A waveguide of width 4 with one bulge

x | 0 | 2 | 5 | 11 | 14 | 16 | 18 | 24 | 30 | 31 | 33
ceiling | 4 | 3 | 4 | 3 | 4 | 3 | 3 | 4 | 4 | 5 | 4
floor | 0 | 1 | 0 | 1 | 0 | 1 | 1 | 0 | 0 | −1 | 0

Two hard walls run straight between these heights, and level beyond them. Bound the eigenvalues λₙ of −∇² below the continuum.

Bounds are rounded outwards (lower ones down, upper ones up). Gaps and percentages come from the printed numbers.

The continuum's edge is π²/16 = 0.6168503. A cross-section of width w costs at least V = π²/w², so the lowest level of −f″ + Vf is a lower bound. Trial states f(x) times the local transverse ground state instead see W = V + (π²(a² + ab + b²)/3 + (a − b)²/4)/w², where a and b are the floor's and ceiling's slopes. So every level of −f″ + Wf is an upper bound (Born–Huang).

x | w | a, b | Ww²
0 to 2 | 4 to 2 | 1/2, −1/2 | 13π²/12 + 1/4 = 10.94
2 to 5 | 2 to 4 | −1/3, 1/3 | 28π²/27 + 1/9 = 10.35
5 to 11 | 4 to 2 | 1/6, −1/6 | 109π²/108 + 1/36 = 9.989
11 to 14 | 2 to 4 | −1/3, 1/3 | 28π²/27 + 1/9 = 10.35
14 to 16 | 4 to 2 | 1/2, −1/2 | 13π²/12 + 1/4 = 10.94
16 to 18 | 2 | 0, 0 | π² = 9.870
18 to 24 | 2 to 4 | −1/6, 1/6 | 109π²/108 + 1/36 = 9.989
24 to 30 | 4 | 0, 0 | π² = 9.870
30 to 31 | 4 to 6 | −1, 1 | 4π²/3 + 1 = 14.16
31 to 33 | 6 to 4 | 1/2, −1/2 | 13π²/12 + 1/4 = 10.94

At the energy edge − κ², the solution that decays on the left starts with f′/f = κ. By Sturm, a level lies lower exactly if f has a node or ends with f′/f < −κ. In unit steps, integrate with each step's least V at κ = 0.34, and with its largest W at κ = 0. The integration carries unrounded values.

to x | w there | least V | f′/f | largest W | f′/f
1 | 3 | 0.617 | 0.340 | 1.216 | 0.502
2 | 2 | 1.097 | 0.653 | 2.736 | 1.380
3 | 8/3 | 1.388 | 0.891 | 2.587 | 1.402
4 | 10/3 | 0.888 | 0.689 | 1.455 | 0.979
5 | 4 | 0.617 | 0.481 | 0.931 | 0.670
6 | 11/3 | 0.617 | 0.405 | 0.743 | 0.481
7 | 10/3 | 0.734 | 0.451 | 0.899 | 0.513
8 | 3 | 0.888 | 0.568 | 1.110 | 0.651
9 | 8/3 | 1.097 | 0.723 | 1.405 | 0.842
10 | 7/3 | 1.388 | 0.905 | 1.835 | 1.071
11 | 2 | 1.813 | 1.118 | 2.497 | 1.350
12 | 8/3 | 1.388 | 0.967 | 2.587 | 1.400
13 | 10/3 | 0.888 | 0.705 | 1.455 | 0.979
14 | 4 | 0.617 | 0.486 | 0.931 | 0.670
15 | 3 | 0.617 | 0.407 | 1.216 | 0.750
16 | 2 | 1.097 | 0.676 | 2.736 | 1.406
17 | 2 | 2.467 | 1.344 | 2.467 | 1.363
18 | 2 | 2.467 | 1.399 | 2.467 | 1.361
19 | 7/3 | 1.813 | 1.169 | 2.497 | 1.371
20 | 8/3 | 1.388 | 0.973 | 1.835 | 1.130
21 | 3 | 1.097 | 0.811 | 1.405 | 0.924
22 | 10/3 | 0.888 | 0.671 | 1.110 | 0.751
23 | 11/3 | 0.734 | 0.547 | 0.899 | 0.598
24 | 4 | 0.617 | 0.431 | 0.743 | 0.457
25 | 4 | 0.617 | 0.383 | 0.617 | 0.314
26 | 4 | 0.617 | 0.361 | 0.617 | 0.239
27 | 4 | 0.617 | 0.351 | 0.617 | 0.193
28 | 4 | 0.617 | 0.345 | 0.617 | 0.162
29 | 4 | 0.617 | 0.343 | 0.617 | 0.139
30 | 4 | 0.617 | 0.341 | 0.617 | 0.122
31 | 6 | 0.274 | 0.070 | 0.885 | 0.331
32 | 5 | 0.274 | −0.164 | 0.438 | 0.104
33 | 4 | 0.395 | −0.331 | 0.684 | 0.154

The first ends above −0.34 with no node, so no level is below 0.5012. The second fails to show binding. These and finer steps give these levels, where with V only the first is a bound:

step | levels with V | with W
1 | 0.5024 | unbound
1/4 | 0.5381 | 0.6052
1/32 | 0.5501 | 0.5935

Cutting off a lead 1.5 widths down with a Robin wall of coefficient κ leaves a tail that costs at least its threshold minus κ². So λₙ is at least the smaller of that and the cut region's n-th level, which finite elements bound by Lehmann–Goerisch. The same functions, with tails that decay at the rate κ, give upper bounds. Binding is the edge minus the upper bound.

n | κ | lower | upper | binding/edge | gap/binding
1 | 0.2065 | 0.574142 | 0.574164 | 6.92% | 0.052%

Neumann cuts at x = 0 and 33 leave level 2 at or above 0.7436, so exactly one level lies below the edge. Of the binding energy of λ₁, in steps of 1/32, V gives 156%, and W gives 55%.